Onsager's bound for 35 line charges in an anisotropic harmonic trap

35 classical line charges (or point vortices) move in a plane: 20 of kind A (charge q = 1) and 15 of kind B (charge q = 2). A pair at distance r has the energy −qq′ ln r, and the trap gives each particle q(x² + 2y²)/2. Enclose the lowest energy E₀.

Bounds are rounded outwards (lower ones down, upper ones up). Gaps come from the printed bounds.

Onsager's idea is to smear each charge over a disc of radius a. By Newton's theorem that can only lower the repulsions, and it adds the self-energy q²(1/8 − ½ ln a). The result is a charged fluid, whose energy is convex in its density, so it can't lie below the fluid's equilibrium.

The fluid. A uniform ellipse with charge Q = 50 and semi-axes X, Y has the inner field 2Q(x/X, y/Y)/(X + Y). To cancel the trap it needs X(X + Y) = 100 and Y(X + Y) = 50. So (X + Y)² = 150, X = 8.165 and Y = 4.0825. Its energy is Q²[3/8 − ½ ln((X + Y)/2)] = 2500[3/8 − ¼ ln(75/2)] = −1327.7131.

Smearing also raises a particle's trap energy by (3/8)qa². The two costs are least at a² = (2/3)q, when the disc has the fluid's density, and then total q²(3/8 − ½ ln a). The table uses the unrounded a.
kind | a | cost each | cost in all
A | 0.8165 | 0.476366 | 9.5273
B | 1.1547 | 1.212318 | 18.1848
Subtracting 27.7121 gives E₀ ≥ −1355.426.

The best of 300 numerical descents gives −1355.426 ≤ E₀ ≤ −1355.145. Smearing adds 13.33 to each of its second moments Σqx², which the table compares with the fluid's.
axis | fluid's edge | farthest particle | fluid's moment | crystal's | smeared crystal's
x | 8.16 | 7.48 | 833.3 | 820.0 | 833.3
y | 4.08 | 3.42 | 208.3 | 195.0 | 208.3

Overlapping discs account for 10.8% of the gap (uncertified, from unrounded values): 15 AA pairs within 1.63, the closest at 1.42 (1.6%); 32 AB pairs within 1.97, the closest at 1.70 (6.2%) and 17 BB pairs within 2.31, the closest at 2.05 (3.0%). The rest is the smeared crystal's energy above the fluid's. Relative to Σq² = 80, the gap is 0.35%. Other shapes, each at its best size, do no better:
smearing | lower bound | gap
hollow rings | −1359.29 | 5.2%
Gaussian clouds | −1356.97 | 2.3%
discs of one radius, 1.033 | −1356.43 | 1.6%